A particle in a convex heptagon

The vertices are A(0, 0), B(9, 0), C(10, 1), D(10, 5), E(7, 6), F(3, 7) and G(0, 2). Bound the lowest eigenvalue λ of the continuum −∇² with hard walls.

Bounds are rounded outwards (lower ones down, upper ones up), and mean energies are rounded up. Gaps and errors come from the printed bounds.

Each side has a linear function d that vanishes on it, and a point's distance from it is d/|∇d|.

side | function | length | value at (5, 3) | length/distance
AB | d₁ = y | 9 | 3 | 3
BC | d₂ = y + 9 − x | √2 | 7 | 2/7
CD | d₃ = 10 − x | 4 | 5 | 4/5
DE | d₄ = 25 − x − 3y | √10 | 11 | 10/11
EF | d₅ = 31 − x − 4y | √17 | 14 | 17/14
FG | d₆ = 5x + 6 − 3y | √34 | 22 | 17/11
GA | d₇ = x | 2 | 5 | 2/5

The area is S = 55.5, the perimeter P = 29.531, and the last column adds up to Q = 8.1545. As 23d₁ + 5d₅ + d₆ = 161, the inradius is R ≤ 161/(23 + 5√17 + √34) ≤ 3.257. With j = 2.4048255… the first zero of J₀, the classical inequalities for convex regions give:

name | inequality | bound
Hersch | λ ≥ (π/2R)² | 0.2325
Makai | λ ≥ (πP/4S)² | 0.1746
Faber–Krahn | λ ≥ πj²/S | 0.3273
Pólya–Szegő | λ ≤ j²Q/2S | 0.4249
Pólya | λ ≤ (πP/2S)² | 0.6986

Next, |∇ψ|² = (∂yψ)² + (∂xψ)². The longest chords in these directions are 7×(0, 1) (between F and (3, 0)) and 10×(1, 0) (between G and (10, 2)). On a chord t×v, the squared derivative along v costs at least π²/t², so λ ≥ π²(1/49 + 1/100) ≥ 0.3001.

Barta's bound is the infimum of −∇²φ/φ for a positive φ. With φ = d₁ d₃^0.8 d₄^0.1 d₅^0.9 d₆^0.5 d₇^0.5 that ratio is

0.16/d₃² + 0.9/d₄² + 1.53/d₅² + 8.5/d₆² + 0.25/d₇² + 0.6/(d₁d₄) + 7.2/(d₁d₅) + 3/(d₁d₆) − 0.16/(d₃d₄) − 1.44/(d₃d₅) + 4/(d₃d₆) + 0.8/(d₃d₇) − 2.34/(d₄d₅) − 0.4/(d₄d₆) + 0.1/(d₄d₇) − 6.3/(d₅d₆) + 0.9/(d₅d₇) − 2.5/(d₆d₇).

Exact Bernstein coefficients on 34 triangles show it to be at least 0.275. At (5.1, 3.7), where d = (3.7, 7.6, 4.9, 8.8, 11.1, 20.4, 5.1), it is 0.2762. This bound is below Faber–Krahn's.

Crouzeix–Raviart elements prove λ₂ ≥ 0.748, so Temple's bound is mean − variance/(0.748 − mean). The trial states are d₁d₂d₃d₄d₅d₆d₇ times a polynomial. The mean energy and variance below belong to the polynomial that is best for Temple, and Rayleigh's upper bound has its own.

degree | terms | mean | variance | Temple | Rayleigh | gap/Rayleigh | time
0 | 1 | 0.4657 | 0.11107 | 0.0722 | 0.4657 | 84% | 8 ms
1 | 3 | 0.42364 | 0.07851 | 0.1815 | 0.4135 | 56% | 9 ms
2 | 6 | 0.4391 | 0.0694 | 0.2144 | 0.3979 | 46% | 10 ms
4 | 15 | 0.4429 | 0.06284 | 0.2369 | 0.3869 | 39% | 20 ms
6 | 28 | 0.4451 | 0.05924 | 0.2495 | 0.3829 | 35% | 30 ms
8 | 45 | 0.4468 | 0.05612 | 0.2604 | 0.3811 | 32% | 50 ms

Lehmann–Goerisch with 881 quintic finite-element functions gives 0.3789519 ≤ λ ≤ 0.3789522. Measured from the latter, Temple's error at degree 8 is about 55 times Rayleigh's. At E, with 175.6°, ψ grows as r^1.03, but these polynomials as r².